A two-electron Si quantum dot in a magnetic field

Two electrons move in a continuous plane with ħω₀ = 3 meV of parabolic confinement and a perpendicular field of 1 T. Si is modelled by one band with m* = 0.19, dielectric constant 11.7 and |g*| = 2, taking 1 hartree = 27211.4 meV and μ_B = 0.057884 meV/T as exact. Is the ground state a singlet or a triplet?

Bounds on ε, on energies and on the fields at which levels change order are rounded outwards (lower ones down, upper ones up). Percentages come from the printed bounds.

In meV, ½ħω_c = 0.057884 × 1/0.19 = 0.304653, ħω = √(3² + 0.304653²) = 3.01543, and the effective hartree is 27211.4 × 0.19/11.7² = 37.7688. So the relative motion is p² + r²/4 + λ/r with λ = √(37.7688/3.01543) = 3.53909. If λ/r raises its lowest level of angular momentum m by ε, the energy is 3.01543(2 + m + ε) − 0.304653m, less 2 × 0.057884 × 1 = 0.11577 for the triplets of odd m. Only m ≥ 0 can win.

In the free state, Bazley gives ε ≥ min(λ/⟨r⟩, 2), and first order ε ≤ λ⟨r⟩/(2m + 1). The tangent 1/r ≥ 3/2a − r²/2a³ leaves an oscillator.
m | ⟨r⟩ | Bazley | a | tangent | first order
0 | √(π/2) | 2.000 | 2.1 | 2.5279 + 1(√0.2357 − 1), so 2.013 | 4.436
1 | (3/2)√(π/2) | 1.882 | 2.4 | 2.2119 + 2(√0.4880 − 1), so 1.609 | 2.218
2 | (15/8)√(π/2) | 1.506 | 2.7 | 1.9662 + 3(√0.6404 − 1), so 1.366 | 1.664

Now let f be that state times n powers of r. Rayleigh–Ritz gives upper bounds, and the inner projection λ/r ≥ λ|g⟩⟨g|r|g⟩⁻¹⟨g|, on the functions g = (free Hamiltonian − energy)f, gives lower ones.
m | at λ = 0 | simple bounds | n = 8
0 | 6.031 | [12.100, 19.408] | [13.90164, 13.90165]
1 | 8.626 | [14.300, 15.315] | [14.37057, 14.37058]
2 | 11.452 | [15.993, 16.471] | [16.10202, 16.10203]
The tangent at a = 3 puts m = 3 above 17.682 even with the Zeeman term, and rises by about 2.3 for each further m. So the ground state is the m = 0 singlet, with the m = 1 triplet 0.46892 to 0.46894 meV higher. Of the listed m, the simple bounds would leave m = 0 and 1 open.

The first five m have these energies at other fields, where a higher m may lie lower.
B (T) | ħω | λ | m = 0 | m = 1 | m = 2 | m = 3 | m = 4
0 | √(9 + 0²) = 3.000 | 3.548 | [13.844, 13.845] | [14.728, 14.729] | [16.636, 16.637] | [18.977, 18.978] | [21.531, 21.532]
0.25 | √(9 + 0.07616²) = 3.001 | 3.548 | [13.848, 13.849] | [14.626, 14.627] | [16.489, 16.490] | [18.725, 18.726] | [21.232, 21.233]
0.5 | √(9 + 0.1523²) = 3.004 | 3.546 | [13.859, 13.860] | [14.533, 14.534] | [16.350, 16.351] | [18.484, 18.485] | [20.947, 20.948]
1.5 | √(9 + 0.4570²) = 3.035 | 3.528 | [13.972, 13.973] | [14.238, 14.239] | [15.889, 15.890] | [17.630, 17.631] | [19.931, 19.932]
2 | √(9 + 0.6093²) = 3.061 | 3.513 | [14.069, 14.070] | [14.136, 14.137] | [15.713, 15.714] | [17.266, 17.267] | [19.498, 19.499]
3 | √(9 + 0.9140²) = 3.136 | 3.470 | [14.344, 14.345] | [14.019, 14.020] | [15.464, 15.465] | [16.662, 16.663] | [18.773, 18.774]

These selected pairs of levels provably change order:
m | n | between (T) | width/upper end | time
0 and 1 | 2 | 1.38 and 6.56 | 79% | 0.41 s
0 and 1 | 3 | 2.161 and 2.177 | 0.73% | 0.23 s
0 and 1 | 4 | 2.16819 and 2.16824 | 0.0023% | 0.17 s
0 and 1 | 6 | 2.16820 and 2.16821 | 0.00046% | 0.18 s
1 and 3 | 8 | 11.09776 and 11.09777 | 9.0×10⁻⁵% | 0.31 s